Casimir bounds for Mn₄Cr₄ as a singly bridged double cubane

Sites 1, 2, 6, 7 are Mn²⁺ (s = 5/2); sites 3, 4, 5, 8 are Cr³⁺ (s = 3/2). H = Σ J Sᵢ·Sⱼ over 13 bonds (model values, cm⁻¹):
J = 20 on 3–4, 5–8
J = 12 on 4–5
J = 8 on 1–3, 1–4, 2–3, 2–4, 5–6, 5–7, 6–8, 7–8
J = 3 on 1–2, 6–7
Bound E₀, the lowest of its 331,776 energies, by splitting H into solvable pieces.

Bounds are rounded outwards (lower ones down, upper ones up). Gaps, the slack and its shares come from the printed numbers.

If H is a sum of pieces, E₀ is at least the sum of their lowest eigenvalues. S(A) sums the spins on the sites A, so S(A)² = Σ s(s+1) + 2Σ Sᵢ·Sⱼ. Two such spins of sizes a and b, coupled to c (written a ⊗ b → c), have S(A)·S(B) = [c(c+1) − a(a+1) − b(b+1)]/2. Images are under the 8 symmetries generated by (6 7), (1 2) and (1 6)(2 7)(3 8)(4 5).

Minimizing each bond, E₀ ≥ −2×3×(5/2)×(5/2 + 1) − 8×8×(3/2)×(5/2 + 1) − 2×20×(3/2)×(3/2 + 1) − 12×(3/2)×(3/2 + 1) = −583.5. That would need S₄·S(1,2,3,5) = −2×5.25 − 2×3.75 = −18, below its minimum −13.5.

A star is a site with some of its neighbours. A linear program shares the couplings among stars:
  0.5 S₄·S(1,2,3,5) ≥ −0.5×(3/2)×(8 + 1) = −6.75; likewise S₅·S(4,6,7,8)
  8 S₃·S(1,2,4) ≥ −8×(3/2)×(13/2 + 1) = −90; likewise S₈·S(5,6,7)
  6 S₄·S(1,2,3) ≥ −6×(3/2)×(13/2 + 1) = −67.5; likewise S₅·S(6,7,8)
  1.5 S₁·S(2,4) ≥ −1.5×(5/2)×(4 + 1) = −18.75; likewise S₂·S(1,4), S₆·S(5,7) and S₇·S(5,6)
  5.5 S₄·S(3,5) ≥ −5.5×(3/2)×(3 + 1) = −33; likewise S₅·S(4,8)
Pairs in several pieces get their full J: 2×1.5 = 3 on 1–2; 6 + 1.5 + 0.5 = 8 on 1–4; 8 + 6 + 5.5 + 0.5 = 20 on 3–4; 2×5.5 + 2×0.5 = 12 on 4–5 (and pairs equivalent by symmetry). So E₀ ≥ −2×6.75 − 2×90 − 2×67.5 − 4×18.75 − 2×33 = −469.5. No weights do better: ⟨Sᵢ·Sⱼ⟩ = −8.75 on 1–2, 6–7; −3.75 on 1–3, 1–4, 2–3, 2–4, 3–4, 5–6, 5–7, 5–8, 6–8, 7–8; −2.25 on 4–5 obeys all such inequalities at this energy. But it makes S(1,2,3,4)² = 25 + 2×(−8.75 − 5×3.75) = −30, below its minimum 0.

Adding triangles and tetrahedra:
  1.5 S(1,2,3,4)² ≥ 0; likewise S(5,6,7,8)²
  2.5 S(1,3,4)² ≥ 2.5×(1/2)×(3/2) = 1.875; likewise S(2,3,4)², S(5,6,8)² and S(5,7,8)²
  6 S₄·S(3,5) ≥ −6×(3/2)×(3 + 1) = −36; likewise S₅·S(4,8)
  S₃·S₄ ≥ −(3/2)×(3/2 + 1) = −3.75; likewise S₅·S₈
Pairs in several pieces get their full J: 5 + 3 = 8 on 1–3, 1–4; 6 + 2×5 + 3 + 1 = 20 on 3–4; 2×6 = 12 on 4–5 (and pairs equivalent by symmetry). Subtract the squares' s(s+1) terms, 16×8.75 + 26×3.75 = 237.5. So E₀ ≥ 4×1.875 − 2×36 − 2×3.75 − 237.5 = −309.5. Bicliques such as S(1,2)·S(3,4) gain nothing.

S(A)², S(B)² and S(A)·S(B) commute, so mixed pieces are solvable too, bonded or not:
  4.8 S(3,4)·S(1,2,5) + 6.4 S(3,4)² + 0.7 S(1,2,5)² is least at 2 ⊗ 13/2 → 9/2: 4.8×(−15) + 6.4×6 + 0.7×48.75 = 0.525 [2 images]
  1.2 S₄·S(1,2,3,5) + 0.2 S(1,2,3,5)² is least at 3/2 ⊗ 4 → 5/2: 1.2×(−7.5) + 0.2×20 = −5 [2 images]
  2 S(1,2)·S(3,4) + 0.2 S(1,2)² + 3 S(3,4)² is least at 5 ⊗ 2 → 3: 2×(−12) + 0.2×30 + 3×6 = 0 [2 images]
  −1.8 S₄·S(6,7,8) + 0.4 S(6,7,8)² is least at 3/2 ⊗ 5/2 → 4: −1.8×3.75 + 0.4×8.75 = −3.25 [2 images]
  −3.4 S₃·S₅ ≥ −3.4×(3/2)×(3/2) = −7.65; likewise S₄·S₈
Pairs in several pieces get their full J: 1.4 + 0.8 + 2×0.4 = 3 on 1–2; 4.8 + 2 + 0.8 + 0.4 = 8 on 1–3; 4.8 + 2 + 1.2 = 8 on 1–4; 1.4 + 0.4 − 1.8 = 0 on 1–5; 12.8 + 6 + 1.2 = 20 on 3–4; 4.8 + 0.4 − 1.8 − 3.4 = 0 on 3–5; 2×4.8 + 2×1.2 = 12 on 4–5 (and pairs equivalent by symmetry). Subtract the squares' s(s+1) terms, 40.6×3.75 + 6×8.75 = 204.75. So E₀ ≥ 2×0.525 − 2×5 − 2×3.25 − 2×7.65 − 204.75 = −235.5.

Any state's mean energy bounds E₀ from above. A collinear state with 2, 3, 5, 6 down frustrates 1–4, 2–3, 5–6, 7–8 and gives −2×45 − 4×30 − 27 − 2×18.75 + 4×30 = −154.5. In a coupled state Sᵢ acts as gᵢS(A) (projection theorem), with g = 1 at first. Joining A to B adds the energy K times the product S(A)·S(B), where K = Σ J gᵢgⱼ over the bonds between them:
  Align S(3,5) to 3: g = 1/2.
  Align S(4,8) to 3: g = 1/2.
  S₁ with S₂, 5/2 ⊗ 5/2 → 0: product (0 − 8.75 − 8.75)/2 = −8.75, K = 3, energy −26.25.
  S₆ with S₇, 5/2 ⊗ 5/2 → 0: product (0 − 8.75 − 8.75)/2 = −8.75, K = 3, energy −26.25.
  S(3,5) with S(4,8), 3 ⊗ 3 → 0: product (0 − 12 − 12)/2 = −12, K = 2×20×(1/2)×(1/2) + 12×(1/2)×(1/2) = 13, energy −156.
So E₀ ≤ −2×26.25 − 156 = −208.5, with S = 0.

method | certified E₀ | relative gap to −217.24
13 bonds | ≥ −583.50 | 169%
+ 46 stars | ≥ −469.50 | 116%
+ 10 triangles and tetrahedra | ≥ −309.50 | 42%
+ 6 bicliques | ≥ −309.50 | 42%
10 pieces as above | ≥ −235.50 | 8.4%
SDP, ⟨O†O⟩ ≥ 0 for O linear in the spins (10 moments, <0.1 s) | ≥ −254.51 | 17%
SDP, O quadratic (109 moments, <0.1 s) | ≥ −218.56 | 0.61%
collinear | ≤ −154.50 | 29%
coupled | ≤ −208.50 | 4.0%
matrix-product state (4 multiplets kept, S = 0, 1 s) | ≤ −217.24 | 0

Uncertified ⟨Sᵢ·Sⱼ⟩, averaged over images, in the matrix-product state (coupled state in brackets): −8.75 (−8.75) on 1–2, 0.00 (0.00) on 1–3, 0.00 (0.00) on 1–4, −3.49 (−3.00) on 3–4, −2.10 (−3.00) on 4–5. The last split's slack, −217.24 + 235.5 = 18.26, divides among its pieces by how far their means in that state (from unrounded correlations) exceed their minima:
piece | mean | minimum | share with images
4.8 S(3,4)·S(1,2,5) + 6.4 S(3,4)² + 0.7 S(1,2,5)² | 4.7 | 0.525 | 46%
2 S(1,2)·S(3,4) + 0.2 S(1,2)² + 3 S(3,4)² | 1.56 | 0 | 17%
−1.8 S₄·S(6,7,8) + 0.4 S(6,7,8)² | −1.8 | −3.25 | 16%
−3.4 S₃·S₅ | −6.25 | −7.65 | 15%
1.2 S₄·S(1,2,3,5) + 0.2 S(1,2,3,5)² | −4.47 | −5 | 6%